A lower bound worked in full for SO₂⁺ with O1–S–O2 at 180°, (5e, 4o)

The model geometry is C2v, with these bond lengths in Å: each S–O 1.44. Angle: O1–S–O2 131°. From there the angle O1–S–O2 is set to 180°. H is the Coulomb Hamiltonian of 5 electrons in the 4 natural orbitals of a ²A₁ CASSCF/cc-pVDZ solution, with 13 inner orbitals (7 a₁, 1 b₁, 5 b₂) kept full.

Orbitals (C2v labels; main atomic weights):
1 (b₁): π(S–O); O 2p 50%, S 3p 49%
2 (a₂): nonbonding π; O 2p 97%
3 (a₁): σ*(S–O); O 2p 45%, S 3s 43%
4 (b₁): π*(S–O); S 3p 50%, O 2p 49%

With E_pq = Σ_σ a†_pσ a_qσ, and leaving out the constant energy of the nuclei and inner orbitals, H = Σ h_pq E_pq + ½ Σ (pq|rs)(E_pq E_rs − δ_qr E_ps). The integrals below, rounded to whole millihartrees (mEh), define this finite model, whose lower bounds say nothing about the continuum. Those not related to them by permutation symmetry are zero.
h₁₁ = −2440, h₂₂ = −2375, h₃₃ = −2337, h₄₄ = −2121, h₁₄ = −58
(11|11) = 415, (22|22) = 473, (33|33) = 444, (44|44) = 455, (11|22) = 409, (11|33) = 410, (11|44) = 426, (22|33) = 406, (22|44) = 440, (33|44) = 426
(12|12) = 168, (13|13) = 33, (14|14) = 106, (23|23) = 12, (24|24) = 157, (34|34) = 42
(11|14) = −2, (12|24) = 150, (13|34) = −23, (14|22) = 84, (14|33) = 1, (14|44) = 24

Enclose its lowest doublet energy E by a trial state and a certificate short enough to check.

Energy bounds are rounded outwards (lower ones down, upper ones up), and floors on eigenvalues and the certificate's constant are rounded down. Gaps come from the printed energies.

The determinant Φ with occupations |2210⟩ has E₀ = 2h₁₁ + 2h₂₂ + h₃₃ + (11|11) + (22|22) + 4(11|22) + 2(11|33) + 2(22|33) − 2(12|12) − (13|13) − (23|23) = −8192. These orthogonal functions have its spin:
E₄₂²Φ/2, with coupling to Φ (24|24) = 157, lies −2h₂₂ + 2h₄₄ − (22|22) + (44|44) − 4(11|22) + 4(11|44) − 2(22|33) + 2(33|44) + 2(12|12) − 2(14|14) + (23|23) − (34|34) = 692 above it
E₄₁²Φ/2, with coupling to Φ (14|14) = 106, lies −2h₁₁ + 2h₄₄ − (11|11) + (44|44) − 4(11|22) − 2(11|33) + 4(22|44) + 2(33|44) + 2(12|12) + (13|13) − 2(24|24) − (34|34) = 847 above it
E₃₁E₄₃Φ, with squared norm 2 and coupling to Φ −h₁₄ − (11|14) + (12|24) + 2(13|34) − 2(14|22) − (14|33) = −5
On Φ and these, H − E₀ has the lower triangle [0; 157, 692; 106, 168, 847; −5, 150, 38, 822]. The coefficients 1, −0.2, −0.08, 0.04 give E ≤ −8192 − 43.0112/1.0496 ≤ −8232.97. Full CI, which is numerically exact, gives E ≤ −8233.565, so the correlation energy E₀ − E is 41.565 mEh.

On 5 electrons, H is a sum over pairs of K = (h + h′)/4 + v, where h and h′ act on the pair's two electrons and v is their repulsion. A doublet has on average 4 singlet and 6 triplet pairs. Each costs at least K's lowest eigenvalue for its spin (the D condition). The normalized pair 11 has 2×(−2440)/4 + 415 = −805.0, and 12 has (−2440 − 2375)/4 + 409 ± 168. Here are K's blocks, as rounded lower triangles, each with a floor on its eigenvalues that was proved by exact elimination.
Singlet 11, 14, 22, 33, 44: [−805.0; −23.3, −608.3; 168.0, 212.1, −714.5; 33.0, −32.5, 12.0, −724.5; 106.0, 13.4, 157.0, 42.0, −605.5] ≥ −1002.7
Singlet 12, 24: [−626.8; 219.5, −527.0] ≥ −802.1
Singlet 13, 34: [−751.3; −36.5, −646.5] ≥ −762.8
Singlet 23: −760.0
Triplet 12, 24: [−962.8; 80.5, −841.0] ≥ −1002.9
Triplet 13, 34: [−817.3; −9.5, −730.5] ≥ −818.4
Triplet 14: at least −820.3
Triplet 23: −784.0
So E ≥ −4×1002.7 − 6×1002.9 = −10028.2, a gap of 4318% of the correlation energy.

Holes give the Q condition. The full shell has the Fock elements F₁₁ = −2440 + 415 + 2×409 − 168 + 2×410 − 33 + 2×426 − 106 = 158, F₂₂ = −2375 + 473 + 2×409 − 168 + 2×406 − 12 + 2×440 − 157 = 271, F₃₃ = −2337 + 444 + 2×410 − 33 + 2×406 − 12 + 2×426 − 42 = 504, F₄₄ = −2121 + 455 + 2×426 − 106 + 2×440 − 157 + 2×426 − 42 = 613 and F₁₄ = 7, and the energy tr(h + F) = −7727. Its 3 holes have −F for h and the same repulsion, and form 1.5 singlet and 1.5 triplet pairs.
Singlet 11, 14, 22, 33, 44: [257.0; −7.8, 146.5; 168.0, 212.1, 202.0; 33.0, −32.5, 12.0, −60.0; 106.0, 29.0, 157.0, 42.0, −158.0] ≥ −231.0
Singlet 12, 24: [362.5; 230.5, 155.0] ≥ 5.9
Singlet 13, 34: [112.0; −25.5, −90.5] ≥ −93.7
Singlet 23: 30.5
Triplet 12, 24: [26.5; 69.5, −159.0] ≥ −182.2
Triplet 13, 34: [46.0; −20.5, −174.5] ≥ −176.4
Triplet 14: −65.5
Triplet 23: 6.5
So E ≥ −7727 − 1.5×231.0 − 1.5×182.2 = −8346.8, a gap of 272%.

Subtracting squares first does better. Let γ_pq = ⟨E_pq⟩ and Γ_pq,rs = Σ_στ ⟨a†_pσ a†_qτ a_sτ a_rσ⟩ = Γ_qp,sr = Γ_rs,pq in a real state, so that ⟨H⟩ = Σ h_pq γ_pq + ½ Σ (pr|qs) Γ_pq,rs. ‖B‖² is ⟨B†B⟩ summed over any spin components, P†_pq = a†_p↑a†_q↓ + a†_q↑a†_p↓ (one term if p = q), and σ_pq = a†_p σ a_q with Pauli's matrices.
s₁ = ‖P†₁₂ + 0.54P†₂₄‖² = 2.5832 − γ₁₁ − 1.2916γ₂₂ − 0.2916γ₄₄ − 1.08γ₁₄ + Γ₁₂,₁₂ + Γ₁₂,₂₁ + 0.2916Γ₂₄,₂₄ + 0.2916Γ₂₄,₄₂ + 1.08Γ₁₂,₂₄ + 1.08Γ₁₂,₄₂
s₂ = ‖P†₂₂ + 0.89P†₁₁ + 0.31P†₄₄ + 0.08P†₃₃‖² = 1.8946 − 0.7921γ₁₁ − γ₂₂ − 0.0064γ₃₃ − 0.0961γ₄₄ + 0.39605Γ₁₁,₁₁ + 0.5Γ₂₂,₂₂ + 0.0032Γ₃₃,₃₃ + 0.04805Γ₄₄,₄₄ + 0.89Γ₁₁,₂₂ + 0.0712Γ₁₁,₃₃ + 0.2759Γ₁₁,₄₄ + 0.08Γ₂₂,₃₃ + 0.31Γ₂₂,₄₄ + 0.0248Γ₃₃,₄₄
s₃ = ‖E₂₄ + 0.23E₁₂ + 0.23E₂₁ + 0.22E₄₂‖² = 0.0529γ₁₁ + 0.1013γ₂₂ + γ₄₄ + 0.46γ₁₄ + 0.1058Γ₁₂,₂₁ + 1.0484Γ₂₄,₄₂ + 0.1058Γ₁₁,₂₂ + 0.5612Γ₁₂,₂₄ + 0.5612Γ₁₄,₂₂ + 0.44Γ₂₂,₄₄
s₄ = ‖P†₁₄ + 0.74P†₂₂ + 0.14P†₄₄‖² = 2.5672 − γ₁₁ − 0.5476γ₂₂ − 1.0196γ₄₄ − 0.28γ₁₄ + Γ₁₄,₁₄ + Γ₁₄,₄₁ + 0.2738Γ₂₂,₂₂ + 0.0098Γ₄₄,₄₄ + 1.48Γ₁₄,₂₂ + 0.28Γ₁₄,₄₄ + 0.1036Γ₂₂,₄₄
s₅ = ‖E₃₄ − 0.33E₁₃ + 0.18E₄₃ − 0.1E₃₁‖² = 0.01γ₁₁ + 0.1413γ₃₃ + γ₄₄ − 0.2γ₁₄ + 0.1189Γ₁₃,₃₁ + 1.0324Γ₃₄,₄₃ + 0.066Γ₁₁,₃₃ − 0.3188Γ₁₃,₃₄ − 0.696Γ₁₄,₃₃ + 0.36Γ₃₃,₄₄
s₆ = ‖P†₁₃ − 0.07P†₃₄‖² = 2.0098 − γ₁₁ − 1.0049γ₃₃ − 0.0049γ₄₄ + 0.14γ₁₄ + Γ₁₃,₁₃ + Γ₁₃,₃₁ + 0.0049Γ₃₄,₃₄ + 0.0049Γ₃₄,₄₃ − 0.14Γ₁₃,₃₄ − 0.14Γ₁₃,₄₃
s₇ = ‖E₁₂ − 0.46E₂₁ − 0.12E₂₄ − 0.01E₄₂‖² = 0.2116γ₁₁ + 1.0001γ₂₂ + 0.0144γ₄₄ + 0.1104γ₁₄ + 1.2116Γ₁₂,₂₁ + 0.0145Γ₂₄,₄₂ − 0.92Γ₁₁,₂₂ + 0.0904Γ₁₂,₂₄ − 0.2308Γ₁₄,₂₂ + 0.0024Γ₂₂,₄₄
s₈ = ‖σ₁₄ − 0.83σ₂₂ + 0.15σ₃₃ − 0.12σ₄₁‖² = 0.0432γ₁₁ + 2.0667γ₂₂ + 0.0675γ₃₃ + 3γ₄₄ − 2.0288Γ₁₄,₁₄ − 1.0144Γ₁₄,₄₁ − 2.0667Γ₂₂,₂₂ + 0.249Γ₂₃,₂₃ + 0.498Γ₂₃,₃₂ − 0.0675Γ₃₃,₃₃ + 0.72Γ₁₁,₄₄ + 2.9216Γ₁₂,₂₄ + 1.4608Γ₁₂,₄₂ − 0.528Γ₁₃,₃₄ − 0.264Γ₁₃,₄₃
s₉ = ‖σ₁₁ − 0.44σ₂₂ + 0.25σ₁₄‖² = 3γ₁₁ + 0.5808γ₂₂ + 0.1875γ₄₄ + 1.5γ₁₄ − 3Γ₁₁,₁₁ + 0.88Γ₁₂,₁₂ + 1.76Γ₁₂,₂₁ − 0.125Γ₁₄,₁₄ − 0.0625Γ₁₄,₄₁ − 0.5808Γ₂₂,₂₂ − 1.5Γ₁₁,₁₄ + 0.44Γ₁₂,₂₄ + 0.22Γ₁₂,₄₂
s₁₀ = ‖P†₁₁ − 0.96P†₂₂ + 0.89P†₃₃‖² = 2.7137 − γ₁₁ − 0.9216γ₂₂ − 0.7921γ₃₃ + 0.5Γ₁₁,₁₁ + 0.4608Γ₂₂,₂₂ + 0.39605Γ₃₃,₃₃ − 0.96Γ₁₁,₂₂ + 0.89Γ₁₁,₃₃ − 0.8544Γ₂₂,₃₃

In ⟨H⟩ − 70.3s₁ − 244s₂ − 134s₃ − 163.1s₄ − 51s₅ − 38.3s₆ − 58s₇ − 47s₈ − 14s₉ − 11.5s₁₀, these coefficients change:
constant: −2.5832×70.3 − 1.8946×244 − 2.5672×163.1 − 2.0098×38.3 − 2.7137×11.5 ≥ −1170.78
γ₁₁: −2440 + 70.3 + 0.7921×244 − 0.0529×134 + 163.1 − 0.01×51 + 38.3 − 0.2116×58 − 0.0432×47 − 3×14 + 11.5 ≈ −2027.43
γ₂₂: −2375 + 1.2916×70.3 + 244 − 0.1013×134 + 0.5476×163.1 − 1.0001×58 − 2.0667×47 − 0.5808×14 + 0.9216×11.5 ≈ −2117.13
γ₃₃: −2337 + 0.0064×244 − 0.1413×51 + 1.0049×38.3 − 0.0675×47 + 0.7921×11.5 ≈ −2298.22
γ₄₄: −2121 + 0.2916×70.3 + 0.0961×244 − 134 + 1.0196×163.1 − 51 + 0.0049×38.3 − 0.0144×58 − 3×47 − 0.1875×14 ≈ −2240.03
γ₁₄: −116 + 1.08×70.3 − 0.46×134 + 0.28×163.1 + 0.2×51 − 0.14×38.3 − 0.1104×58 − 1.5×14 ≈ −78.61
Γ₁₁,₁₁: 207.5 − 0.39605×244 + 3×14 − 0.5×11.5 ≈ 147.11
Γ₁₂,₁₂: 409 − 70.3 − 0.88×14 = 326.38
Γ₁₂,₂₁: 168 − 70.3 − 0.1058×134 − 1.2116×58 − 1.76×14 = −11.39
Γ₁₃,₁₃: 410 − 38.3 = 371.7
Γ₁₃,₃₁: 33 − 0.1189×51 − 38.3 ≈ −11.36
Γ₁₄,₁₄: 426 − 163.1 + 2.0288×47 + 0.125×14 ≈ 360
Γ₁₄,₄₁: 106 − 163.1 + 1.0144×47 + 0.0625×14 ≈ −8.55
Γ₂₂,₂₂: 236.5 − 0.5×244 − 0.2738×163.1 + 2.0667×47 + 0.5808×14 − 0.4608×11.5 ≈ 169.81
Γ₂₃,₂₃: 406 − 0.249×47 ≈ 394.3
Γ₂₃,₃₂: 12 − 0.498×47 ≈ −11.41
Γ₂₄,₂₄: 440 − 0.2916×70.3 ≈ 419.5
Γ₂₄,₄₂: 157 − 0.2916×70.3 − 1.0484×134 − 0.0145×58 ≈ −4.83
Γ₃₃,₃₃: 222 − 0.0032×244 + 0.0675×47 − 0.39605×11.5 ≈ 219.84
Γ₃₄,₃₄: 426 − 0.0049×38.3 ≈ 425.81
Γ₃₄,₄₃: 42 − 1.0324×51 − 0.0049×38.3 ≈ −10.84
Γ₄₄,₄₄: 227.5 − 0.04805×244 − 0.0098×163.1 ≈ 214.18
Γ₁₁,₁₄: −4 + 1.5×14 = 17
Γ₁₁,₂₂: 168 − 0.89×244 − 0.1058×134 + 0.92×58 + 0.96×11.5 ≈ 1.06
Γ₁₁,₃₃: 33 − 0.0712×244 − 0.066×51 − 0.89×11.5 ≈ 2.03
Γ₁₁,₄₄: 106 − 0.2759×244 − 0.72×47 ≈ 4.84
Γ₁₂,₂₄: 300 − 1.08×70.3 − 0.5612×134 − 0.0904×58 − 2.9216×47 − 0.44×14 ≈ 0.16
Γ₁₂,₄₂: 168 − 1.08×70.3 − 1.4608×47 − 0.22×14 ≈ 20.34
Γ₁₃,₃₄: −46 + 0.3188×51 + 0.14×38.3 + 0.528×47 ≈ 0.44
Γ₁₃,₄₃: 2 + 0.14×38.3 + 0.264×47 = 19.77
Γ₁₄,₂₂: 300 − 0.5612×134 − 1.48×163.1 + 0.2308×58 ≈ −3.2
Γ₁₄,₃₃: −46 + 0.696×51 ≈ −10.5
Γ₁₄,₄₄: 48 − 0.28×163.1 ≈ 2.33
Γ₂₂,₃₃: 12 − 0.08×244 + 0.8544×11.5 ≈ 2.31
Γ₂₂,₄₄: 157 − 0.31×244 − 0.44×134 − 0.1036×163.1 − 0.0024×58 ≈ 5.36
Γ₃₃,₄₄: 42 − 0.0248×244 − 0.36×51 ≈ 17.59
Sharing each, unrounded, among its equal moments gives new integrals, and a new K.
Singlet 11, 14, 22, 33, 44: [−719.49; −1.88, −715.41; 1.06, −2.26, −718.95; 2.03, −7.43, 2.31, −709.44; 4.84, −12.25, 5.36, 17.59, −691.66] ≥ −721.18
Singlet 12, 24: [−721.15; 0.42, −674.62] ≥ −721.16
Singlet 13, 34: [−721.08; 0.28, −719.59] ≥ −721.14
Singlet 23: at least −720.95
Triplet 12, 24: [−698.37; −0.26, −664.96] ≥ −698.38
Triplet 13, 34: [−698.35; 0.16, −697.91] ≥ −698.41
Triplet 14: at least −698.32
Triplet 23: at least −698.14
So E ≥ −1170.78 − 4×721.18 − 6×698.41 = −8245.96, a gap of 30%, and with the short trial state −8245.96 ≤ E ≤ −8232.97.

What each square buys, with the weights optimized afresh each time:
square | E ≥ with those up to it | E ≥ with all but it
s₁ | −9342 | −8374.9
s₂ | −9001 | −8794
s₃ | −8705 | −8649
s₄ | −8579 | −8482
s₅ | −8518 | −8378.3
s₆ | −8480 | −8317.5
s₇ | −8466 | −8454
s₈ | −8302.7 | −8466
s₉ | −8257.9 | −8302.6
s₁₀ | −8244.5 | −8257.9

A semidefinite program over all squares of aa, a†a† and a†a (DQG) certifies −8237.99 (a gap of 11%, in 0.02 s). Adding T1 and T2′, the sums of two squares of cubic operators whose three-electron terms cancel, gives −8233.566 (exact but for rounding).